Quantum Max Cut on a graph with 7 vertices and 14 edges

On 7 qubits, hᵢⱼ = (1 − SWAPᵢⱼ)/2 projects on a singlet. Bound the top eigenvalue λ of Σ hᵢⱼ over the 14 edges 1–2, 1–3, 1–4, 2–3, 2–4, 2–5, 3–4, 3–7, 4–5, 4–6, 4–7, 5–6, 5–7, 6–7.

Bounds are rounded outwards (lower ones down, upper ones up). Percentages come from the printed bounds, and the share of λ that the matching achieves is rounded down.

Any state's score bounds λ from below. A maximum cut, {1,2,6,7} | {3,4,5}, misses 1–2, 3–4, 4–5, 6–7, and scores 10/2 as a product state. Singlets on the matching 2–5, 3–7, 4–6 leave 1/4 on the other edges, and score 3 + 11/4 = 5.75.

From above, a star of d edges has Σh ≤ (d+1)/2, so the positive parts of 2⟨h⟩ − 1 form a fractional matching. Its dual, yᵢ + yⱼ ≥ 1 with y = 1/2 on every vertex, gives λ ≤ (14 + 3.5)/2 = 8.75.

Squares of Hermitian operators are nonnegative, and expand by h² = h and {hᵢⱼ, hᵢₖ} = (hᵢⱼ + hᵢₖ − hⱼₖ)/2. Images are under the 4 symmetries generated by (2 3)(5 7) and (1 6)(2 5)(3 7).
  (5 − 3(h₁₂ + h₁₃ + h₁₄))² = 25 − 12(h₁₂ + h₁₃ + h₁₄) − 4.5(h₂₃ + h₂₄ + h₃₄), weight 6, 2 images
  (10 − 5(h₁₂ + h₂₅) − 4(h₂₃ + h₂₄))² = 100 − 42.5(h₁₂ + h₂₅) − 36(h₂₃ + h₂₄) − 10(h₁₃ + h₁₄ + h₃₅ + h₄₅) − 12.5h₁₅ − 8h₃₄, weight 3, 4 images
  (4 − 2(h₁₄ + h₄₆) − (h₂₄ + h₃₄ + h₄₅ + h₄₇))² ≤ 16 − 6(h₁₄ + h₄₆) − 3.5(h₂₄ + h₃₄ + h₄₅ + h₄₇) − (h₁₂ + h₁₃ + h₅₆ + h₆₇) − 0.5(h₂₃ + h₂₅ + h₃₇ + h₅₇) (non-edges dropped), weight 22
  (3 − 2(h₁₂ + h₁₃ + h₂₃))² = 9 − 6(h₁₂ + h₁₃ + h₂₃), weight 2, 2 images
The weighted sum is ≥ 0, with constant 2×6×25 + 4×3×100 + 22×16 + 2×2×9 = 1888. Dropping non-edges, each coefficient of −h should reach 266:
  1–2, 1–3, 5–6, 6–7: 6×12 + 3×42.5 + 3×10 + 22×1 + 2×6 = 263.5, short by 2.5 each
  1–4, 4–6: 6×12 + 2×3×10 + 22×6 = 264, short by 2 each
  2–3, 5–7: 6×4.5 + 2×3×36 + 22×0.5 + 2×6 = 266
  2–4, 3–4, 4–5, 4–7: 6×4.5 + 3×36 + 3×8 + 3×10 + 22×3.5 = 266
  2–5, 3–7: 2×3×42.5 + 22×0.5 = 266
Since h ≤ 1, λ ≤ (1888 + 14)/266 < 7.1504.

Diagonalization certifies 6.62148 ≤ λ ≤ 6.62149. Measured from the lower end, the stars are 32% off and these squares 8.0%. At level k of a hierarchy, a semidefinite program finds the best sum of squares of degree-k polynomials in Paulis or swaps:
  Pauli level 1 (8 moments): λ ≤ 8.0001, 21% off
  swap level 1 (41 moments): λ ≤ 6.7400, 1.8% off
  Pauli level 2 (41 moments): λ ≤ 6.6726, 0.77% off
  swap level 2 (73 moments, 0.4 s): λ ≤ 6.62149, <0.001% off

Uncertified ⟨h⟩ at swap level 1 (in brackets, the top eigenstate), for one edge of each symmetry class: 0.43 (0.34) on 1–2, 0.67 (0.69) on 1–4, 0.53 (0.59) on 2–3, 0.26 (0.28) on 2–4, 0.79 (0.78) on 2–5. The relaxation puts 7.685 on the 21 pairs within {1…7}, where a total spin ≥ 1/2 allows (7 − 1)(7 + 3)/8 = 7.5. That constraint alone gives 6.6590, closing 68% of the gap.

Total spin 7/2 scores 0. For each lower total spin S, the top eigenvalue, and its bound from swap level 1 with ⟨hS²⟩ = S(S+1)⟨h⟩ imposed:
  S = 5/2, irrep [6,1], dimension 7 − 1 = 6: 3.5; bound 3.501
  S = 3/2, irrep [5,2], dimension 21 − 7 = 14: 5.5; bound 5.501
  S = 1/2, irrep [4,3], dimension 35 − 21 = 14: x/2 ≈ 6.621, where x⁴ − 41x³ + 619x² − 4071x + 9820 = 0; bound 6.656
Only S = 1/2 has a bound reaching λ.

By the printed squares alone, the matching achieves 5.75/7.1504 ≥ 80.4% of λ.